Ground state of 25 particles with the Riesz repulsion 1/r⁶ in a 3D harmonic trap

25 identical classical particles move in 3 dimensions, each with the energy U = ρ²/2 at distance ρ from the centre. Each of the 300 pairs adds v = 1/r⁶, with r the straight-line distance. Enclose the lowest energy E₀ over all configurations.

Bounds are rounded outwards (lower ones down, upper ones up). Gaps come from the printed bounds.

The tangent in r² at r = 1.88 gives v ≥ 0.090596 − 0.019225r² (rounded outwards). As Σ_pairs r² ≤ 25 Σρ², each particle is left with U − 0.480625ρ² ≥ 0, and E₀ ≥ 27.1.

The best of 600 numerical descents (point group C3v), with its particles grouped by ρ, and with distances and energies from the unrounded positions:
particles | ρ | nearest r | ΣU | Σv within
4 | 0.74 to 0.81 | 1.29 | 1.26 | 1.29
21 | 1.55 to 1.98 | 1.31 to 1.43 | 35.19 | 5.97
Pairs between rows add 4.89. The total, verified and rounded up, gives E₀ ≤ 48.60.

Let K(x, x′) = Σ_m K_m(ρ, ρ′) P_m(cos γ), with Legendre polynomials of the angle γ at the centre. If each K_m is a positive semidefinite form in a few functions of ρ, then Σ_ij K, with i = j included, is a sum of squares. Subtracting it and sharing the one-body terms among the pairs gives E₀ ≥ 300 min [v − 2K(x, x′) + W(x) + W(x′)] with W = [U − K(x, x)]/24. With functions adapted to the trial configuration above, a semidefinite program picks K at sampled positions, and the minimum is then bounded rigorously on small cells, and far out by the growth of U. Its dual, the relaxed optimum, is a pair distribution that no configuration need have. The table gives its (uncertified) particle count and mean ρ in zones cut midway between the rows above. Gaps are relative to 25a|v′(a)| = 29.7, with a = 1.31 the median nearest distance.
functions for m = 0, 1, … | relaxed optimum | lower bound | gap | seconds
3 1 1 1 | 18.14 at 1.04, 6.86 at 1.89 | 31.1 | 59% | 4.1
4 2 2 1 1 1 | 3.44 at 0.53, 21.56 at 1.61 | 40.63 | 27% | 6.1
5 3 3 2 2 1 1 | 4 at 0.79, 21 at 1.75 | 46.33 | 7.6% | 6.6
6 4 4 3 3 2 2 1 1 1 | 4.62 at 0.85, 20.38 at 1.83 | 47.76 | 2.8% | 8.8
6 5 4 4 3 3 3 2 2 1 1 1 1 | 4.03 at 0.8, 20.97 at 1.82 | 48.06 | 1.8% | 9.9

Of the best kernel's gap of 0.54 (with shares from unrounded values), 21% is the trial's Σ_ij K, led by m = 7 (7%), m = 6 (4%) and m = 4 (3%). Passing from sampled positions to whole cells loses 17%, and the rest is pairs above the minimum.

The number n of particles with ρ < 1.1875 is 4 in the trial and 4.03 in the best kernel's relaxed optimum. Once n is fixed, pairs with two, one or no particles there can have separate minima. For n = 4 a new kernel gives 6 × 0.16391 + 84 × 0.16004 + 210 × 0.16032 ≥ 48.09. One more kernel is made for n = 0 to 3 together and one for n = 5 to 25 together (30 s in all), and each n takes the best bound from any kernel, the earlier ones included:
n | E, at least
0 to 1 | 48.09
2 | 48.08
3 to 4 | 48.09
5 | 48.14
6 | 48.21
7 | 48.29
8 | 48.36
9 | 48.44
10 | 48.53
11 to 25 | 48.61
Bounds above 48.60 rule out all but n = 0 to 10 for a ground state. In all, 48.08 ≤ E₀ ≤ 48.60, a gap of 1.8% against the tangent's 72%.